The 3dπ level of SiF²²⁺ at R = 0.3 bohr

An electron in ℝ³ has H = −½Δ − 14/r_A − 9/r_B in atomic units, with A and B fixed 0.3 apart. In ξ = (r_A+r_B)/0.3 and η = (r_B−r_A)/0.3, 3dπ has axial angular momentum m = 1, no node in ξ and one node in η. We enclose the 3dπ eigenvalue E.

Bounds are rounded outwards (lower ones down, upper ones up). Gaps and percentages come from the printed numbers, unless stated otherwise.

At R = 0 the level is the 3d state of charge 23, at −529/18. 2pπ and 3dπ never cross, so at large R they end at −49/2 (n = 2 on A) and −98/9 (n = 3 on A), 3dπ with parabolic numbers n₁ = 0, n₂ = 1. The united-atom series −529/18 − (1058/45)R² estimates −31.5, without proof.

With E = −(200/9)p², 2r_Ar_B(H−E) splits into
X = −∂(ξ²−1)∂ + 1/(ξ²−1) + p²(ξ²−1) − 6.9ξ on ξ > 1 and Y = −∂(1−η²)∂ + 1/(1−η²) + p²(1−η²) − 1.5η on |η| < 1.
Let α be X's lowest eigenvalue, and β Y's second. Both grow with p, and they cancel at the p of 3dπ. So any p and λ with α ≥ λ ≥ −β prove E ≥ −(200/9)p², and the reverse inequalities prove the reverse.

For a lower bound take p = 1.175 and λ = −6.8, and put ν = 6.9/2p = 138/47 and x = 2.35(ξ−1). Expand in Laguerre functions, f = √x e^(−x/2) Σ cₖLₖ⁽¹⁾(x), whose squared norms go as the binomials C(k+1,1). X is the diagonal 4.7(k+1) − ν(ν−1) − 6.9, plus D†D with D = x d/dx + x/2 − 91/47, minus 1.175/(x+4.7). D†D is a sum of squares that link neighbouring k. The last term is −1/4 plus more squares, since f²x/(x+4.7) is the minimum of (f−d)² + xd²/4.7 over a second series d with coefficients dₖ. Dropping the squares that reach k ≥ 2 can only lower X + 6.8. It leaves a diagonal tail ≥ 8.06 and this form, exact in the proof and rounded here:
−1.335c₀² + 6.730c₁² + (1.436c₀ + 2c₁)² + 0.25(c₀ − d₀)² + 0.5(c₁ − d₁)² + 0.1064(d₀ − d₁)².
Gaussian elimination, here and below on the exact form, gives the pivots 0.356 (d₀), 0.802 (c₀), 0.568 (d₁), 0.851 (c₁). Each negative one counts an eigenvalue under λ, and with no negative pivot, α ≥ −6.8.

On series Σ (2l+1)uₗPₗ⁽¹⁾(η) of associated Legendre functions, Y − 6.8 has the form Σ C(l+1,2)[(2l+1)(l²+l−8.3)uₗ² + 1.5(l+2)(uₗ−uₗ₊₁)² + 1.380625(l+2)(l+3)(uₗ−uₗ₊₂)²/(2l+3)]. Dropping the squares that reach l ≥ 6 leaves a tail ≥ 33.7 and this symmetric 5×5 band matrix:
l | diagonal | to l+1 | to l+2 | pivot
1 | −11.09 | −4.5 | −3.314 | −11.1
2 | −0.1661 | −18 | −11.83 | 1.66
3 | 249.3 | −45 | −27.61 | 83.3
4 | 1200 | −90 | – | 794
5 | 3698 | – | – | 3663
With one negative pivot, β ≥ 6.8 and E ≥ −(200/9)(1.175)² ≥ −30.69.

For an upper bound keep every square, but set the coefficients with k ≥ 2 or l ≥ 6 to zero, which can only raise α and β. At p = 1.165, λ = −6.83 and ν = 690/233, X + 6.83 gives
−1.468c₀² + 6.383c₁² + (1.461c₀ + 2c₁)² + 2(0.4614c₁)² + 0.25(c₀ − d₀)² + 0.5(c₁ − d₁)² + 0.1073(d₀ − d₁)² + 0.3219d₁²,
which is about −0.19 at (d₀, c₀, d₁, c₁) = (3, 4, 0, −1), so α < −6.83. Y − 6.83 gives Σ C(l+1,2)[(2l+1)(l²+l−8.33)uₗ² + 1.5(l+2)(uₗ−uₗ₊₁)² + 1.357225(l+2)(l+3)(uₗ−uₗ₊₂)²/(2l+3)]:
l | diagonal | to l+1 | to l+2 | pivot
1 | −11.23 | −4.5 | −3.257 | −11.2
2 | −0.8166 | −18 | −11.63 | 0.986
3 | 247.5 | −45 | −27.14 | −34.2
4 | 1249 | −90 | – | 2825
5 | 3938 | – | – | 3956
With 2 negative pivots, β < 6.83 and E < −30.16.

Keeping N Laguerre and L Legendre terms, and tuning p, gives these bounds on E. The spreads are the distances between the two bounds on α, and on β, at the true p.
N | L | α spread | β spread | lower | upper | gap/(−E) | time
0 | 0 | – | – | −47.6 | none | – | 5 ms
2 | 3 | 0.03 | 0.8 | −33.7 | −30.2 | 12% | 8 ms
2 | 5 | 0.03 | 0.0005 | −30.40 | −30.28 | 0.40% | 10 ms
3 | 5 | 0.0002 | 0.0005 | −30.3305 | −30.3276 | 0.0096% | 10 ms
4 | 7 | 1×10⁻⁵ | 5×10⁻⁸ | −30.328086 | −30.328047 | 0.00013% | 6 ms
5 | 7 | 8×10⁻⁷ | 5×10⁻⁸ | −30.3280660 | −30.3280627 | 1.1×10⁻⁵% | 8 ms
6 | 7 | 9×10⁻⁸ | 5×10⁻⁸ | −30.32806446 | −30.32806393 | 1.7×10⁻⁶% | 8 ms
The first row, with no squares, solves 4p + 3.45/p − 11.9025/p² = 2.65. With long cuts but one whole group of squares omitted, the bound is −37.1 without 1.5(1−η) (22% too low), −34.8 without D†D (15% too low), −34.0 without p²(1−η²) (12% too low) and −30.68 without the differences of the dₖ (1.2% too low). The estimate −31.5 was 3.9% too low.

Uncertified, the eigenfunctions of X and Y for 3dπ have ⟨ξ⟩ = 2.374, ⟨ξ²⟩ = 6.373, ⟨η⟩ = −0.053 and ⟨η²⟩ = 0.425. So ⟨1/r_A⟩ = (20/3)(2.374 − 0.053)/(6.373 − 0.425) = 2.60, ⟨1/r_B⟩ = (20/3)(2.374 + 0.053)/(6.373 − 0.425) = 2.72. Their unrounded values give ⟨−½Δ⟩ = 30.6 and, by the virial theorem, dE/dR = −0.79.

Going through the united atom's n = 3 shell, cuts that reach a gap of 0.01% before rounding give:
level | ξ, η nodes | p | N | L | E
3sσ | 2, 0 | 0.98 | 5 | 5 | [−21.508, −21.505]
3pσ | 1, 1 | 1.2 | 3 | 6 | [−31.791, −31.787]
3pπ | 1, 0 | 1.0 | 4 | 4 | [−24.345, −24.342]
3dσ | 0, 2 | 1.3 | 3 | 7 | [−35.496, −35.494]
3dπ | 0, 1 | 1.2 | 3 | 5 | [−30.331, −30.327]
3dδ | 0, 0 | 1.1 | 3 | 4 | [−26.546, −26.544]
This proves 3dσ < 3pσ < 3dπ < 3dδ < 3pπ < 3sσ.